Two-electron density-matrix bounds for H₂NSi⁻, (10e, 9o)

The model geometry is planar C2v, with these bond lengths in Å: Si–N 1.77; each N–H 1.02. Angle: H1–N–H2 109°. H is the Coulomb Hamiltonian of 10 electrons in the 9 natural orbitals of a ¹A₁ CASSCF/cc-pVDZ solution, with 7 inner orbitals (4 a₁, 2 b₁, 1 b₂) kept full. This finite model is defined by its integrals in double precision, and its lower bounds say nothing about the continuum.

Orbitals (C2v labels; main atomic weights):
1 (b₂): Si 3p
2 (a₁): σ(Si–N, N–H); N 2s 60%, Si 3s 12%
3 (a₁): σ(Si–N, N–H); N 2p 56%, H 1s 27%
4 (b₂): σ(N–H); N 2p 57%, H 1s 42%
5 (a₁): on Si; Si 3s 66%, Si 3p 24%
6 (b₁): Si 3pπ
7 (b₂): σ*(N–H); H 1s 56%, N 2p 38%
8 (a₁): σ*(Si–N, N–H); H 1s 48%, N 2p 27%
9 (a₁): σ*(Si–N); Si 3p 43%, N 2s 22%, non-valence 19%

The determinant Φ with occupations |222220000⟩ lies at −344.4476 hartree. E is H's lowest singlet eigenvalue, in millihartree (mEh) from there, and −E will be called the correlation energy. How closely does each positivity condition bound E, and what does it forbid?

Energy bounds are rounded outwards (lower ones down, upper ones up). The gaps and percentages that follow come from the printed numbers, and are rounded down where marked ≥.

⟨H⟩ is linear in the one- and two-electron density matrices (the moments), so its minimum under conditions that every state obeys is a lower bound, here certified in interval arithmetic. The minimizing moments are called the optimum. With annihilators a, occupations n = a†a and their total N, ⟨B†B⟩ ≥ 0 for any linear combination B of monomials aa (D), a†a† (Q) or a†a (G). For aaa (T1) or a†aa (T2), the three-electron terms cancel in ⟨B†B + BB†⟩ ≥ 0. The moments are spin-invariant, and obey the sum rules ⟨X(N − 10)⟩ = ⟨XS_z⟩ = 0 for X = 1 or a†a. So the 10 electrons form 15 singlet and 30 triplet pairs, and the 8 holes 10 and 18. The 648 distinct moments fill blocks of these sizes.
operators | A₁ | A₂ | B₁ | B₂
D, Q, spin 0 | 22 | 3 | 5 | 15
D, Q, spin 1 | 13 | 3 | 5 | 15
G, spin 0 | 35 | 6 | 10 | 30
G, spin 1 | 35 | 6 | 10 | 30
T1, spin 1/2 | 90 | 30 | 34 | 86
T1, spin 3/2 | 25 | 15 | 13 | 31
T2, spin 1/2 | 275 | 90 | 103 | 261
T2, spin 3/2 | 115 | 45 | 47 | 117

H couples Φ by V = 86 mEh to a function with occupations |222202000⟩ that lies Δ = 553 above it, so those two alone reach about Δ/2 − √(V² + Δ²/4) = −13. Full CI (1,506 ¹A₁ functions) gives a state Ψ with the leading weights |222220000⟩ 0.948, |222202000⟩ 0.020, |221120110⟩ 0.0065, |222020200⟩ 0.0047, |220220020⟩ 0.0031, |212120101⟩ 0.0029 and occupations 1.998, 1.988, 1.980, 1.975, 1.952, 0.047, 0.023, 0.021, 0.015. Ψ proves E ≤ −82.6969 and is numerically exact, so a lower bound's gap to that is its own slack. Among cheaper upper bounds, CISD (82 functions) gives −79.1, CISDT (308 functions) gives −79.4 and CISDTQ (758 functions) gives −82.636.

In the ladder, Pauli caps each spin orbital at one electron. An eigenvalue is the least value of a condition's mean square over B with coefficients of norm 1, and the last column has those below −10⁻⁵ of the next two conditions, at each optimum.
conditions | E ≥ | gap | gap over −E | seconds | eigenvalues
D | −7544 | 7461.3031 | 9022% | 0.2 | Q −3.9, G −20
D+Pauli | −5086 | 5003.3031 | 6050% | 0.2 | Q −1.0, G −7.5
DQ | −596 | 513.3031 | 621% | 0.2 | G −1.6, T1 −0.45
DG | −99.72 | 17.0231 | 21% | 0.4 | Q −0.057, T1 −0.054
DQG | −90.77 | 8.0731 | 9.8% | 0.4 | T1 −0.0052, T2 −0.010
DQG+T1 | −84.89 | 2.1931 | 2.7% | 0.8 | T2 −0.0018
DQG+T2 | −82.8773 | 0.1804 | 0.22% | 5.6 | T1 −0.00002
DQG+T1+T2 | −82.8761 | 0.1792 | 0.22% | 6.3 | –

D alone lets orbital 5 [on Si] hold 4.12 electrons, and Pauli closes 33% of the D gap.

The D+Pauli optimum violates Q, for example on orbital 1 [Si 3p]. For B = a†₁↑a†₁↓, B†B = (1−n₁↑)(1−n₁↓) = 1 − n₁↑ − n₁↓ + n₁↑n₁↓ has the mean 0.001 in Ψ, but −0.998 in that optimum. In all, Q closes 90% of the D+Pauli gap. Imposing this inequality alone gives E ≥ −4967, or 2.7% of the gain from Q.

The DQ optimum violates G, for example on orbitals 4 [σ(N–H)], 5 [on Si] and 7 [σ*(N–H)]. Take B₁ = a†₅↑a₄↑ and B₂ = a†₅↑a₇↑.
rounded mean of | Ψ | DQ
B₁†B₁ = n₄↑(1−n₅↑) = n₄↑ − n₄↑n₅↑ | 0.023 | −0.042
B₂†B₂ = (1−n₅↑)n₇↑ = n₇↑ − n₅↑n₇↑ | 0.001 | −0.067
B₁†B₂ = (1 − n₅↑)a†₄↑a₇↑ | 0.000 | 0.266
The last column's −0.067 for B₂ is already impossible, and the cross term makes it worse. For B = B₁ − B₂, ⟨B†B⟩ = −0.042 − 0.067 − 2×0.266 = −0.641, against 0.024 in Ψ. In all, G closes 98% of the DQ gap. Imposing this 2×2 block alone gives E ≥ −593, or 0.6% of the gain from G. All of G on these 3 orbitals gives E ≥ −591, or 1.0% of that gain.

The DG optimum violates Q, for example on orbitals 1 [Si 3p] and 6 [Si 3pπ]. Take B₁ = a†₆↑a†₆↓ and B₂ = a†₁↑a†₁↓.
rounded mean of | Ψ | DG
B₁†B₁ = (1−n₆↑)(1−n₆↓) = 1 − n₆↑ − n₆↓ + n₆↑n₆↓ | 0.977 | 0.941
B₂†B₂ = (1−n₁↑)(1−n₁↓) = 1 − n₁↑ − n₁↓ + n₁↑n₁↓ | 0.001 | 0.000
B₁†B₂ = a₆↓a₆↑a†₁↑a†₁↓ = a†₁↑a†₁↓a₆↓a₆↑ | −0.031 | −0.127
In the last column B₂ has a mean square of about zero, which by Cauchy–Schwarz leaves no room for such a cross term. For B = B₁ + 5B₂, ⟨B†B⟩ = 0.941 + 25×0.000 − 10×0.127 = −0.329, against 0.692 in Ψ. In all, Q closes 53% of the DG gap. Imposing this 2×2 block alone gives E ≥ −99.45, or 3.0% of the gain from Q. All of Q on these 2 orbitals gives E ≥ −99.45, or 3.0% of that gain.

The DQG optimum violates T1, for example on orbitals 3 [σ(Si–N, N–H)], 4 [σ(N–H)], 8 [σ*(Si–N, N–H)] and 9 [σ*(Si–N)]. Take B₁ = a₈↓a₄↑a₃↑ and B₂ = a₉↓a₄↑a₃↑ (braces are anticommutators).
rounded mean of | Ψ | DQG
{B₁†, B₁} = n₃↑n₄↑n₈↓ + (1−n₃↑)(1−n₄↑)(1−n₈↓) = 1 − n₃↑ − n₄↑ − n₈↓ + n₃↑n₄↑ + n₃↑n₈↓ + n₄↑n₈↓ | 0.0031 | 0.0021
{B₂†, B₂} = n₃↑n₄↑n₉↓ + (1−n₃↑)(1−n₄↑)(1−n₉↓) | 0.0045 | 0.0018
{B₁†, B₂} = [n₃↑n₄↑ − (1−n₃↑)(1−n₄↑)]a†₈↓a₉↓ = −(1 − n₃↑ − n₄↑)a†₈↓a₉↓ | 0.0013 | 0.0027
In the last column the cross term's size exceeds the Cauchy–Schwarz limit √(0.0021×0.0018) = 0.0019. For B = B₁ − B₂, ⟨B†B + BB†⟩ = 0.0021 + 0.0018 − 2×0.0027 = −0.0015, against 0.0050 in Ψ. In all, T1 closes 73% of the DQG gap. Imposing this 2×2 block alone gains next to nothing. All of T1 on these 4 orbitals gives E ≥ −90.71, or 1.0% of the gain from T1.

The DQG optimum violates T2, for example on orbitals 2 [σ(Si–N, N–H)], 5 [on Si], 6 [Si 3pπ] and 9 [σ*(Si–N)]. Take B₁ = a†₅↓a₉↑a₆↑, B₂ = a†₆↓a₉↑a₅↑ and B₃ = a†₆↓a₉↑a₂↑.
rounded mean of | Ψ | DQG
{B₁†, B₁} = (1−n₅↓)n₆↑n₉↑ + n₅↓(1−n₆↑)(1−n₉↑) = n₅↓ − n₅↓n₆↑ − n₅↓n₉↑ + n₆↑n₉↑ | 0.9680 | 0.9724
{B₂†, B₂} = n₅↑(1−n₆↓)n₉↑ + (1−n₅↑)n₆↓(1−n₉↑) | 0.0276 | 0.0219
{B₃†, B₃} = n₂↑(1−n₆↓)n₉↑ + (1−n₂↑)n₆↓(1−n₉↑) | 0.0035 | 0.0008
{B₁†, B₂} = −[n₉↑ + (1−n₉↑)]a†₆↑a†₆↓a₅↓a₅↑ = −a†₆↑a†₆↓a₅↓a₅↑ | 0.1431 | 0.1439
{B₁†, B₃} = −[n₉↑ + (1−n₉↑)]a†₆↑a†₆↓a₅↓a₂↑ = −a†₆↑a†₆↓a₅↓a₂↑ | 0.0149 | 0.0116
{B₂†, B₃} = [(1−n₆↓)n₉↑ − n₆↓(1−n₉↑)]a†₅↑a₂↑ = −(n₆↓ − n₉↑)a†₅↑a₂↑ | 0.0045 | 0.0038
For B = B₁ − 6B₂ + 6B₃, the last column gives ⟨B†B + BB†⟩ = 0.9724 + 36×0.0219 + 36×0.0008 − 12×0.1439 + 12×0.0116 − 72×0.0038 = −0.0716, against 0.2252 in Ψ. In all, T2 closes 98% of the DQG gap. Imposing this 3×3 block alone gains next to nothing. All of T2 on these 4 orbitals gives E ≥ −90.70, or 0.9% of the gain from T2.

The DQG+T1 optimum violates T2, for example on orbitals 6 [Si 3pπ] and 7 [σ*(N–H)]. For B = a†₆↓a₇↓a₆↑, {B†, B} = n₆↑(1−n₆↓)n₇↓ + (1−n₆↑)n₆↓(1−n₇↓) = n₆↓ − n₆↑n₆↓ + n₆↑n₇↓ − n₆↓n₇↓ has the rounded mean 0.0000 in Ψ, but −0.0002 in that optimum. In all, T2 closes 92% of the DQG+T1 gap. Imposing this inequality alone gains next to nothing. All of T2 on these 2 orbitals gains next to nothing.

The optima's moments, here and above, are uncertified. In this selection, n with no arrow counts both spins, and S is an orbital's spin.
rounded mean of | Ψ | DQG+T1+T2 | DQG+T1 | DQG | DQ
n₁ | 1.998 | 1.998 | 1.996 | 1.994 | 1.150
n₂ | 1.988 | 1.988 | 1.988 | 1.985 | 1.722
n₃ | 1.980 | 1.980 | 1.979 | 1.977 | 1.603
n₄ | 1.975 | 1.975 | 1.974 | 1.973 | 1.468
n₅ | 1.952 | 1.952 | 1.951 | 1.950 | 1.525
n₆ | 0.047 | 0.047 | 0.049 | 0.053 | 1.000
n₇ | 0.023 | 0.023 | 0.024 | 0.026 | 0.539
n₈ | 0.021 | 0.022 | 0.023 | 0.023 | 0.506
n₉ | 0.015 | 0.015 | 0.016 | 0.018 | 0.486
a†₆↑a†₆↓a₅↓a₅↑ | −0.143 | −0.143 | −0.144 | −0.144 | 0.000
a†₇↑a†₇↓a₄↓a₄↑ | −0.069 | −0.070 | −0.072 | −0.071 | −0.088
a†₈↑a†₈↓a₃↓a₃↑ | −0.057 | −0.057 | −0.061 | −0.067 | −0.070
S₄·S₇ | −0.005 | −0.005 | −0.005 | −0.004 | 0.003
S₃·S₈ | −0.005 | −0.005 | −0.005 | −0.004 | −0.064

So −82.8761 ≤ E ≤ −82.6969. CISD provably holds at least 79.1/90.77 ≥ 87.1% of the correlation energy by DQG, and 79.1/82.8761 ≥ 95.4% by DQG+T1+T2.